Blume–Emery–Griffiths model on the square-octagon lattice, with J₁, J₂, K₁, h and D

The infinite square-octagon lattice consists of the integer points (x, y) with exactly one coordinate divisible by 3, with metric R² = x² + y². Each site has a spin S = 0 or ±1, and H = Σ J SᵢSⱼ + Σ K Sᵢ²Sⱼ² + Σ D Sᵢ² − Σ h Sᵢ, counting each pair once, with couplings labelled by symmetry class.

class | R² | example | pairs per site
1 | 1 | (1,0) to (2,0) | 1/2
2 | 2 | (1,0) to (0,1) | 1

Bound the ground-state energy per site, E₀, for (J₁, J₂, K₁, h, D) = (3, 1, 3, 3, 1), (6, 1, 5, 1, 2), (3, 1, −1, 2, 1) and (−6, 2, 5, 1, −1).

With spatial averages M = ⟨S⟩, Q = ⟨S²⟩, C = ⟨SᵢSⱼ⟩ and X = ⟨Sᵢ²Sⱼ²⟩, the energy per site is E = (1/2)J₁C₁ + J₂C₂ + (1/2)K₁X₁ − hM + DQ. An inequality that holds in every state of a small cluster can be averaged over all the cluster's symmetry images. That makes it a linear constraint on these moments in any configuration, periodic or not. Below, a, b, c, … are the values on a cluster's sites, in order, and brackets give the classes of their pairs. Each step adds a constraint that the last optimum violates, and minimizes E again. The steps were picked from a wider search, with the final certificate known.

For (3, 1, 3, 3, 1), E = −3M + Q + (3/2)C₁ + C₂ + (3/2)X₁. Term by term, E ≥ −11/2 at the moments (M, Q, C₁, C₂, X₁) = (1, 0, −1, −1, 0).
On the site a (1,0), the integer N = a has ⟨N⟩ = M and ⟨N²⟩ = Q, so N(N−1) ≥ 0 gives L₁ = −M + Q ≥ 0. It was −1 at the last optimum; now linear programming gives E ≥ −9/2 at (1, 1, −1, −1, 0).
On (1,0), (0,1) [in class 2], (a+b−1)(a+b−2) ≥ 0 gives L₂ = 1 − 3M + Q + C₂ ≥ 0. It was −2; now E ≥ −5/2 at (1, 1, −1, 1, 0).
On (1,0), (2,0) [in class 1], (a+b)(a+b−1) ≥ 0 gives L₃ = −M + Q + C₁ ≥ 0. It was −1; now E ≥ −2 at (1/3, 1, −2/3, −1, 0).
On the sites of L₂, (a+b)(a+b−1) ≥ 0 gives L₄ = −M + Q + C₂ ≥ 0. It was −1/3; now E ≥ −7/4 at (1/2, 1, −1/2, −1/2, 0).
On the sites of L₃, ab + a²b² ≥ 0 in all 3² states, so L₅ = C₁ + X₁ ≥ 0. It was −1/2; now E ≥ −1 at (1, 1, 0, 1, 0).
The certificate is E + 1 = L₂ + (3/2)L₅, in which no term is negative. From above, a search of periodic cells suggests S = +1 where 3x + y ≡ 0, 1, 5 mod 6; otherwise S = 0 (8-site cell). Per cell SᵢSⱼ sums to 0 over 4 and 0 over 8 pairs, and the moments are (1/2, 1/2, 0, 0, 0), so E₀ = −1.
Relative to the ordering energy (a uniformly random configuration’s energy minus this one’s), 4/3 + 1 = 7/3, the gap went 193%, 150%, 64%, 43%, 32%, 0, and dropping one constraint reopens it to 43% (L₂) or 32% (L₅). The simpler choice of S = 0 everywhere has moments (0, 0, 0, 0, 0), so the certificate's nonzero term is L₂ = 1, and it lies 1 above the lower bound.

For (6, 1, 5, 1, 2), E = −M + 2Q + 3C₁ + C₂ + (5/2)X₁. With L₁ to L₅, E ≥ −1/2 at (−1, 0, −1, −1, 1).
On the sites of L₃, (a+b)(a+b+1) ≥ 0 gives L₆ = M + Q + C₁ ≥ 0. It was −2; now E ≥ 0 at (0, 0, 0, 0, 0).
The certificate is E = (1/2)L₃ + L₄ + 2L₅ + (1/2)L₆ + (1/2)X₁. Take S = 0 everywhere. Per cell SᵢSⱼ sums to 0 over 2 and 0 over 4 pairs, which matches the optimum, so E₀ = 0.
Relative to the ordering energy, 22/9, the gap went 20%, 0, and dropping one constraint reopens it to 41% (L₄), 82% (L₅) or 20% (L₆). Dropping just L₃ costs nothing. For general couplings the multipliers are (h + D − 2J₂)/2 on L₃, J₂ on L₄, (J₁ + 2J₂ − 2D)/2 on L₅, (D − h)/2 on L₆ and (K₁ + 2D − J₁ − 2J₂)/2 on X₁. Varying h alone, the proof holds for 0 ≤ h ≤ 2. Above 2 the structure is beaten by S = +1 where 3x + y ≡ 0, 1, 5 mod 6; otherwise S = 0 (8-site cell), with moments (1/2, 1/2, 0, 0, 0).

For (3, 1, −1, 2, 1), E = −2M + Q + (3/2)C₁ + C₂ − (1/2)X₁. With L₁ to L₆, E ≥ −2 at (0, 1, −1, −1, 1).
The certificate is E + 2 = (3/2)L₃ + (1/2)L₄ + (1 − Q) + (1/2)(1 + C₂) + (1/2)(1 − X₁). Take S = −1 where 3x + y ≡ 0, 1, 5 mod 6; otherwise S = +1 (8-site cell). Per cell SᵢSⱼ sums to −4 over 4 and −8 over 8 pairs, which matches the optimum, so E₀ = −2.
Relative to the ordering energy, 4/9 + 2 = 22/9, dropping one constraint reopens the gap to 20% (L₃) or 6.8% (L₄). As M = −L₄ − (1 − Q) + (1 + C₂), any configuration within ε of E₀ has −2ε ≤ M ≤ 2ε.

For (−6, 2, 5, 1, −1), E = −M − Q − 3C₁ + 2C₂ + (5/2)X₁. With L₁ to L₆, E ≥ −6 at (0, 1, 1, −1, 0).
On the sites of L₃, −ab + a²b² ≥ 0 in all 3² states, so L₇ = −C₁ + X₁ ≥ 0. It was −1; now E ≥ −7/2 at (0, 1, 1, −1, 1).
The certificate is E + 7/2 = L₄ + (5/2)L₇ + 2(1 − Q) + (1/2)(1 − C₁) + (1 + C₂). Take S = −1 where x ≡ 0 mod 3; otherwise S = +1 (4-site cell). Per cell SᵢSⱼ sums to 2 over 2 and −4 over 4 pairs, which matches the optimum, so E₀ = −7/2.
Relative to the ordering energy, 4/9 + 7/2 = 71/18, the gap went 63%, 0, and dropping one constraint reopens it to 8.5% (L₄) or 63% (L₇). For general couplings the multipliers are h on L₄, K₁/2 on L₇, h − D on (1 − Q), (−J₁ − K₁)/2 on (1 − C₁) and J₂ − h on (1 + C₂). Varying J₂ alone, the proof holds for J₂ ≥ 1.

The searches whose results were kept took 0.1 s.